Choosing N-representability conditions beyond P, Q and G: 4 electrons in 4 orbitals of the singlet CC[C]Cl

The singlet C₃H₅Cl (SMILES CC[C]Cl, with its heavy atoms numbered from the left). Bond lengths in Å: C2–C3 1.48. We keep 4 electrons in 4 atom-centred combinations of RHF/6-31G* orbitals, and freeze the other 36. They are 1 = sp(C2→C3), 2 = sp(C3→C2), 3 = sp(C3), 4 = p(C3).

H = Σ h_pq E_pq + ½ Σ (pq|rs)(E_pq E_rs − δ_qr E_ps), where E_pq = a_p†a_q + b_p†b_q, and a and b annihilate up and down electrons. Our bounds are for this finite model, defined by these rounded integrals, with h_pq = h_qp, (pq|rs) = (qp|rs) = (rs|pq) and all others zero. All energies are in millihartree.
h11 = −1655, h22 = −2079, h33 = −1961, h44 = −1773, h12 = −521, h13 = −58, h23 = −130
(11|11) = 802, (11|22) = 515, (11|33) = 335, (11|44) = 374, (22|22) = 827, (22|33) = 538, (22|44) = 589, (33|33) = 657, (33|44) = 530, (44|44) = 570
(12|12) = 16, (13|13) = 11, (14|14) = 2, (23|23) = 37, (24|24) = 62, (34|34) = 72
(11|12) = 22, (11|13) = −51, (11|23) = 22, (22|12) = 30, (22|13) = −6, (22|23) = 29, (33|12) = −7, (33|13) = 30, (33|23) = 3, (44|12) = 3, (44|13) = 10, (44|23) = 16
(12|13) = −4, (12|23) = 4, (13|23) = −6, (14|24) = 1, (14|34) = 3, (24|34) = 37

How cheaply can we bound the energy E of the lowest singlet to within 0.05? The variational 2-RDM (two-electron reduced density matrix) lower bound, or bootstrap, is a semidefinite program. Its unknowns are the one- and two-body moments (expectation values), and it minimizes ⟨H⟩ under conditions that the true state meets. The moments that it finds, the minimizer, need not be those of any state. They can be taken real, and averaged over spin rotations and the changes of orbitals' signs that leave H unchanged. We start with the sum rules ⟨N⟩ = 4, ⟨E_pq N⟩ = 4⟨E_pq⟩ and ⟨S²⟩ = 0, and with ⟨O†O⟩ ≥ 0 for every O that removes two electrons (the P condition), adds two (Q) or moves one (G). At each step we try further conditions, going on to larger ones, up to a limit, if none gains much. We shortlist them by their results, and from that list keep the cheapest that meets the target, or else the cheapest that gains at least nine tenths as much as the best.

For orbital 1, say, α1 = a1†a1, β1 = b1†b1, α1′ = 1 − α1, n1 = E11, m1 = 2 − n1, q1 = n1 − 1, S1 is its spin, and s1 projects on single occupation. A configuration lists the number of electrons in each orbital. The upper bound comes from a trial state, here the lowest singlet eigenvector, at −5649.947. Its main configurations, with their weights rounded down, are 1120 56.2%, 0220 21.7%, 2020 19.9%, 1102 1.0%, 0202 0.41%, 2002 0.36%. Numbers are computed in floating point unless they are called proved. Proved bounds are rounded outwards. Unproved energies and gains can be off by 1 in their last digit, as we round them so that they add up. Working uses the printed numbers, an expectation value given without working uses the unrounded moments, and a 0 may be a small number rounded.

Step 1. P, Q and G give −5651.188, which leaves a gap of 1.241. We show a few of the moments, rounded, in units of 10⁻⁵. We mostly pick ones that differ a lot from the trial state's, or that a test below depends on.
moment | meaning | trial state | minimizer
q1n4 | excess electrons in sp(C2→C3) times electrons in p(C3) | −204 | −473
q2n4 | excess electrons in sp(C3→C2) times electrons in p(C3) | −18 | 408
S1·S2 | spin correlation of sp(C2→C3) and sp(C3→C2) | −43011 | −43537
S2·S4 | spin correlation of sp(C3→C2) and p(C3) | 0 | 74
S3·S4 | spin correlation of sp(C3) and p(C3) | 0 | −93
E21n4 | an electron from sp(C2→C3) to sp(C3→C2), times electrons in p(C3) | 3747 | 2033
E42E43 | electrons from sp(C3→C2) to p(C3) and from sp(C3) to p(C3) | −2153 | −3201
Against the trial state, the minimizer changes the terms of H that move no electrons by −1.65. Among the others, it saves most on moving two electrons from sp(C3→C2) and sp(C3) to p(C3) (−0.78), then an electron from sp(C3) to sp(C3→C2) (−0.47), then a pair from sp(C3→C2) to p(C3) (−0.26).

To find the numbered tests, we scan thousands of simple inequalities at the minimizer, and pick a few that it breaks, favouring short ones with a large estimated gain. For contrast, we sometimes add one that it meets.

(1) An orbital that is empty or doubly occupied acts as a spin ½ (Anderson's pseudospin), which adding a pair flips. W = ¼[(n1 − 1)(n2 − 1) − (E12² + E21²)] is a product of the pseudospins of sp(C2→C3) and sp(C3→C2). It is ¼ or −¾ if neither is singly occupied, and otherwise 0. So W ≥ −¾(1 − s2).
⟨¾(1 − s2) + W⟩ = ⟨¾ − ¾ s2 + ¼ q1q2 − ½ E21²⟩ = 75000 − ¾(58053) + ¼(−41912) − ½(41888) ≈ 38, so it holds. The trial state gives 129.

(2) X = α1 + α2 + β4 − 1 takes integer values, so X(X − 1) ≥ 0.
⟨½X(X − 1)⟩ = ⟨1 − α1 − α2 − β4 + α1α2 + α1β4 + α2β4⟩ = 100000 − 49103 − 50895 − 2037 + 9 + 919 + 1096 = −11, which is impossible. The trial state gives 0.

(3) W = S3·S4 − 2 S2·S4 vanishes unless p(C3) has an unpaired electron. If only orbital 3 has one too, W ≥ −¾, and if only 2 has, W ≥ −½. If both have, W is −¼ in the quartet and ¼ ± ½√7 in the doublets. So, rounding down, W ≥ −(9/8) s4.
⟨(9/8) s4 + S3·S4 − 2 S2·S4⟩ = (9/8)(101) + (−93) − 2(74) ≈ −127, which is impossible. The trial state gives 0.

Erdahl's T1 condition is ⟨O†O + OO†⟩ ≥ 0 for any sum O of products of three annihilators. The three-body terms cancel.
(4) This tests the amplitude for moving an electron from sp(C3) to sp(C3→C2) with the T1 operators u = b1a3a4, v = a2a3b4 and w = a3b3a4, writing (u,v) for ⟨u†v + vu†⟩.
(u,u) = ⟨β1α3α4 + β1′α3′α4′⟩ = ⟨α3′ − β1α3′ + β1α4 − α3′α4⟩ = 2036 − 921 + 919 − 2027 = 7
(v,v) = ⟨α2α3β4 + α2′α3′β4′⟩ = ⟨α3′ − α2α3′ + α2β4 − α3′β4⟩ = 2036 − 1154 + 1096 − 1965 = 13
(w,w) = ⟨α3β3α4 + α3′β3′α4′⟩ = ⟨α4 + α3′β3′ − α3′α4 − β3′α4⟩ = 2037 + 1953 − 2027 − 1965 = −2, which is already impossible
(u,v) = ⟨−a2†b4†b1a4⟩ = 2
(u,w) = ⟨b1†b3α3′ − b1†b3α4⟩ = 13 − (−37) = 50
(v,w) = ⟨a2†b4†b3a4⟩ = −91
For O = u − v − w, (O,O) = 7 + 13 + (−2) − 2(2) − 2(50) + 2(−91) = −268, which is impossible. The trial state gives 6.2.

T2 is like T1, but for products of a creator followed by two annihilators. T2′ extends T2 by letting each of its two squares add its own single annihilators, on any of the same orbitals, to O. Braces limit O to some orbitals. Three sets in braces give the orbitals for each of O's three factors. Doublet or quartet limits O to that spin.
A condition's cost is its number of Lagrange multipliers: one for an equation or inequality, and r(r + 1)/2 for each spin block with r rows, which makes 424 for P, Q and G. Its least eigenvalue is that of its matrix at the current minimizer, in the moments' units, with a row for each distinct product of operators. Its gain is the rise in the bound when we add it and solve again.
To search for good orbitals for a type of condition, we estimate the gains of many choices, solve with up to three of the most promising, and list the best. Other candidates may just take the orbitals of a numbered test. In all we solve with 15 conditions, and list 8.
condition | cost | least eigenvalue | gain
(3) alone | 1 | – | 0.054
(2) alone | 1 | – | 0.032
(4) with any coefficients | 6 | −100 | 0.260
(4) for every choice of orbitals | 24 | – | 0.251
quartet T2 on {1,2,3} | 45 | −175 | 0.597
T2 on {3,4}†{3}{2,4} | 46 | −83 | 0.224
T1 on {2,3}{2,3}{1,3,4} | 58 | −112 | 0.446
T2′ on {4}†{4}{2,3} | 58 | −164 | 0.163
We keep quartet T2 on {1,2,3}, and the gap falls to 0.644.

Step 2. The unit is now 10⁻⁴.
moment | meaning | trial state | minimizer
s1 | sp(C2→C3) singly occupied | 5742 | 5791
s2 | sp(C3→C2) singly occupied | 5737 | 5787
S1·S2 | spin correlation of sp(C2→C3) and sp(C3→C2) | −4301 | −4340
E41E43 | electrons from sp(C2→C3) to p(C3) and from sp(C3) to p(C3) | −183 | −360
E42E43 | electrons from sp(C3→C2) to p(C3) and from sp(C3) to p(C3) | −215 | −393

(5) This tests the amplitude for moving two electrons from sp(C3→C2) and sp(C3) to p(C3) with the T1 operators u = a1a2b3 and v = a1a4b4.
(u,u) = ⟨α1α2β3 + α1′α2′β3′⟩ = ⟨β3′ + α1α2 − α1β3′ − α2β3′⟩ = 194 + 2 − 95 − 100 = 1
(v,v) = ⟨α1α4β4 + α1′α4′β4′⟩ = ⟨1 − α1 − α4 − β4 + α1α4 + α1β4 + α4β4⟩ = 10000 − 4911 − 195 − 195 + 94 + 96 + 192 = 5081
(u,v) = ⟨a4†b4†b3a2⟩ = −197
For O = 20u + v, (O,O) = 400(1) + 5081 + 40(−197) = −2399, which is impossible. The trial state gives 2584. Mixing in 2399/4983 ≈ 48% of the trial state would repair it, so alone it can close at most that much of the gap.

We can ask that a few orbitals have a positive reduced density matrix, with only the electron numbers and spins that the other orbitals can complete. Its higher moments are new unknowns, shared with any other condition on those orbitals. A density matrix has a row for each allowed state. Higher moments are chosen to make the least eigenvalue as large as possible, even where kept conditions share them.
We solve with 10 conditions, and list 7.
condition | cost | least eigenvalue | gain
(5) alone | 1 | – | 0.081
(5) with any coefficients | 3 | −6.4 | 0.183
density matrix of {1,3} | 15 | −0.31 | 0.006
T1 on {1,4}{3,4}{3,4} | 22 | −4.4 | 0.047
T2 on {3,4}†{3}{2,4} | 46 | −6.4 | 0.183
T1 on {2,3}{2,3}{1,3,4} | 58 | −0.68 | 0.007
quartet T2 on {3,4}†{1,3,4}{2,3,4} | 78 | −45 | 0.314
The last addition has cut the gain of T1 on {2,3}{2,3}{1,3,4} from 0.446 to 0.007. We keep quartet T2 on {3,4}†{1,3,4}{2,3,4}, and the gap falls to 0.330.

Step 3.
moment | meaning | trial state | minimizer
s1 | sp(C2→C3) singly occupied | 5742 | 5763
S1·S2 | spin correlation of sp(C2→C3) and sp(C3→C2) | −4301 | −4317
E41² | a pair from sp(C2→C3) to p(C3) | −150 | −123
E21m3 | an electron from sp(C2→C3) to sp(C3→C2), times holes in sp(C3) | 371 | 269
E42E43 | electrons from sp(C3→C2) to p(C3) and from sp(C3) to p(C3) | −215 | −262

(6) This tests the amplitude for moving a pair from sp(C2→C3) to sp(C3→C2) with the T1 operators u = a1b1a3, v = a1a2b3, w = a2b2a3 and x = a3a4b4.
(u,u) = ⟨α1β1α3 + α1′β1′α3′⟩ = ⟨α3′ + α1β1 − α1α3′ − β1α3′⟩ = 199 + 2030 − 100 − 97 = 2032
(v,v) = ⟨α1α2β3 + α1′α2′β3′⟩ = ⟨β3′ + α1α2 − α1β3′ − α2β3′⟩ = 199 + 5 − 97 − 103 = 4
(w,w) = ⟨α2β2α3 + α2′β2′α3′⟩ = ⟨α3′ + α2β2 − α2α3′ − β2α3′⟩ = 199 + 2210 − 104 − 103 = 2202
(x,x) = ⟨α3α4β4 + α3′α4′β4′⟩ = ⟨α3′ − α3′α4 − α3′β4 + α4β4⟩ = 199 − 194 − 193 + 197 = 9
(u,v) = ⟨−a2†b3†b1a3⟩ = −2
(u,w) = ⟨a2†b2†b1a1⟩ = 2113
(u,x) = ⟨a4†b4†b1a1⟩ = −61
(v,w) = ⟨a3†b2†b3a1⟩ = 2
(v,x) = 0
(w,x) = ⟨a4†b4†b2a2⟩ = −70
For O = u + v − w − x, (O,O) = 2032 + 4 + 2202 + 9 + 2(−2) − 2(2113) − 2(−61) − 2(2) − 2(0) + 2(−70) = −5, which is impossible. The trial state gives 3.2. So alone it can close at most 5/8.2 ≈ 61% of the gap.

We solve with 18 conditions, and list 11.
condition | cost | least eigenvalue | gain
(6) alone | 1 | – | 0.013
(5) with any coefficients | 3 | 0.54 | 0.000
density matrix of {1,2} | 15 | −0.03 | 0.001
(6) for every choice of orbitals | 24 | – | 0.013
T1 on {1,2,3} | 37 | −0.84 | 0.022
T2 on {1,2,3}†{4}{3,4} | 51 | −0.06 | 0.000
T2 on {1,2,3,4}†{3,4}{3,4} | 146 | −1.2 | 0.004
T2′ on {1,2,4}†{3}{3,4} | 159 | −0.92 | 0.002
all of T1 | 220 | −7.1 | 0.241
density matrices of {1,2,3}, {1,3,4} and {2,3,4} | 234 | −3.8 | 0.330
T2′ on {1,2,3,4}†{3}{2,3,4} | 442 | −8.8 | 0.176
We keep the density matrices of {1,2,3}, {1,3,4} and {2,3,4}, and the gap falls to 0.000.

These three additions cost 357, and meet the target. Leaving out each addition in turn would lose 0.000, 0.000 and 0.330. So quartet T2 on {3,4}†{1,3,4}{2,3,4}, the costliest that the target can spare, could now be dropped, which would save 78 and leave a gap of 0.000. For comparison, P, Q and G would leave 0.089 with all of T1 at a cost of 220, or 0.000 with all of T2′ at a cost of 2928.

For the conditions that we kept, the Lagrange multipliers write H as a constant plus terms with nonnegative expectation values (a sum-of-squares certificate, too long to print). Rounding them and the trial state, checking in exact arithmetic and rounding the result outwards proves −5649.948 ≤ E ≤ −5649.946.